Counting the bound states of a charge with two screening lengths

In the continuum in three dimensions, H = −½∇² + V(r) in atomic units, with V(r) = −(30e^(−r) + 10e^(−4r))/r. For E = 0, −20 and −80, limit the number N(ℓ) of levels below E with angular momentum ℓ, and the total Σ(2ℓ + 1)N(ℓ).

Limits and their constants are rounded outwards to the digits shown (lower ones down, upper ones up), before being turned into whole counts. The tables' limits and the percentages come from the printed numbers.

In t = ln r, N(ℓ) counts the levels of −d²/dt² − q below −λ², where λ = ℓ + ½ and q = r²(E − V)/0.5. At E = 0, q = 20r(3 + e^(−3r))e^(−r), which peaks at r ≈ 0.95. As q ≤ 22.47 ≤ 5.5², only ℓ ≤ 4 can count (Hardy). Each nodal interval needs its own share of ∫q₊^p dt, where q₊ = max(q, 0) (Bargmann for p = 1, otherwise Glaser–Martin–Grosse–Thirring):
∫q₊ dt = 65, times 1/2, gives N ≤ 32.50/λ
∫q₊² dt = 4009/4 ≈ 1002.3, times 3/16, gives N ≤ 188.0/λ³
∫q₊⁴ dt ≈ 352530, times 945/8192, gives N ≤ 40670/λ⁷
∫√q₊ dt ≈ 20.573, times 2/π, gives N ≤ 13.10, as V is monotonic (Calogero–Cohn)
Solvable wells in t, with y ∝ r^b, give both limits. Morse's c + A(2y − y²) has ⌈(√A − √(λ² − c))/|b| − ½⌉ levels. Pöschl and Teller's c + Ay/(1 + y)² has ⌈(√(A + b²/4) − 2√(λ² − c))/b − ½⌉ levels. A negative count means none. Interval arithmetic proves:
(a) Aimed at ℓ = 3, y = √r allows q ≥ −11.3 + 33(2y − y²), so N ≥ ⌈10.989 − 2√(λ² + 11.3)⌉.
(b) Aimed at ℓ = 0, y = (r/1.1)^(2/3) allows q ≥ −1.82 + 23(2y − y²), so N ≥ ⌈6.693 − 3√(λ² + 1.82)/2⌉.
(c) Aimed at ℓ = 3, y = (r/0.85)^(3/2) allows q ≤ 5.13 + 72y/(1 + y)², so N ≤ ⌈5.179 − 4√(λ² − 5.13)/3⌉ for λ² > 5.13.
(d) Aimed at ℓ = 0, y = (r/0.6)^(5/4) allows q ≤ 0.13 + 112y/(1 + y)², so N ≤ ⌈7.982 − 8√(λ² − 0.13)/5⌉.
The table has the three integral limits that depend on λ, which are to be rounded down, and the lettered ones, which are to be rounded up. Then come the range that all the limits prove, Calogero and Cohn's included, and the true N from a validated node count.
ℓ | p=1 | p=2 | p=4 | (a) | (b) | (c) | (d) | proved | N
0 | 65.0 | 1510 | 5210000 | 4.19 | 4.53 | none | 7.43 | 5–8 | 6
1 | 21.7 | 55.8 | 2390 | 3.62 | 3.66 | none | 5.66 | 4–6 | 5
2 | 13.0 | 12.1 | 66.7 | 2.61 | 2.43 | 3.77 | 4.03 | 3–4 | 3
3 | 9.29 | 4.39 | 6.33 | 1.28 | 1.06 | 1.63 | 2.42 | 2 | 2
4 | 7.23 | 2.07 | 1.09 | −0.25 | −0.36 | −0.005 | 0.81 | 0 | 0
The total, 50, is bracketed by 5 + 12 + 15 + 14 = 46 and 8 + 18 + 20 + 14 = 60. For ℓ ≤ 4, Bargmann alone allows 319, and all the integrals 149. Numerically, as λ rises from ½, N drops at λ ≈ 0.91, 1.67, 2.39, 3.08, 3.76 and 4.42. These have Σλ ≈ 16.23 and Σλ³ ≈ 187.8, which are 50% and 99.9% of their Lieb–Thirring limits, 32.50 and 188.0.

At E = −20, q = 20r(−2r + 3e^(−r) + e^(−4r)), which peaks at r ≈ 0.33 and vanishes at 0.741. As q ≤ 11.65 ≤ 3.5², only ℓ ≤ 2 can count. The integrals are about 25.162, 198.243, 18611.5 and 11.367, so N ≤ 12.59/λ, 37.18/λ³, 2147/λ⁷ and 7.24.
(a) Aimed at ℓ = 2, y = r/0.33 allows q ≥ −0.37 + 12(2y − y²), so N ≥ ⌈2.964 − √(λ² + 0.37)⌉.
(b) Aimed at ℓ = 0, y = r/0.36 allows q ≥ 11(2y − y²), so N ≥ ⌈2.816 − λ⌉.
(c) Aimed at ℓ = 2, y = (r/0.3)² allows q ≤ 3.21 + 35.2y/(1 + y)², so N ≤ ⌈2.509 − √(λ² − 3.21)⌉ for λ² > 3.21.
(d) Aimed at ℓ = 0, y = (r/0.31)^(3/4) allows q ≤ 12(2y − y²), so N ≤ ⌈4.119 − 4λ/3⌉.
ℓ | p=1 | p=2 | p=4 | (a) | (b) | (c) | (d) | proved | N
0 | 25.2 | 298 | 275000 | 2.17 | 2.31 | none | 3.46 | 3–4 | 3
1 | 8.40 | 11.1 | 126 | 1.34 | 1.31 | none | 2.12 | 2–3 | 2
2 | 5.04 | 2.38 | 3.52 | 0.39 | 0.31 | 0.77 | 0.79 | 1 | 1
The total, 14, is bracketed by 3 + 6 + 5 = 14 and 4 + 9 + 5 = 18.

At E = −80, q = 20r(−8r + 3e^(−r) + e^(−4r)), which peaks at r ≈ 0.15 and vanishes at 0.311. As q ≤ 5.8 ≤ 2.5², only ℓ ≤ 1 can count. The integrals are about 11.8583, 46.006, 1061.8 and 7.6948, so N ≤ 5.930/λ, 8.627/λ³, 122.5/λ⁷ and 4.90.
(a) Aimed at ℓ = 0, y = r/0.15 allows q ≥ −0.01 + 5.8(2y − y²), so N ≥ ⌈1.908 − √(λ² + 0.01)⌉.
(b) Aimed at ℓ = 1, y = r/0.18 allows q ≤ 1.08 + 5.1(2y − y²), so N ≤ ⌈1.759 − √(λ² − 1.08)⌉ for λ² > 1.08.
(c) Aimed at ℓ = 0, y = r/0.22 allows q ≤ 0.19 + 7.7(2y − y²), so N ≤ ⌈2.275 − √(λ² − 0.19)⌉.
ℓ | p=1 | p=2 | p=4 | (a) | (b) | (c) | proved | N
0 | 11.9 | 69.1 | 15700 | 1.39 | none | 2.04 | 2–3 | 2
1 | 3.96 | 2.56 | 7.17 | 0.40 | 0.68 | 0.84 | 1 | 1
The total, 5, is bracketed by 2 + 3 = 5 and 3 + 3 = 6.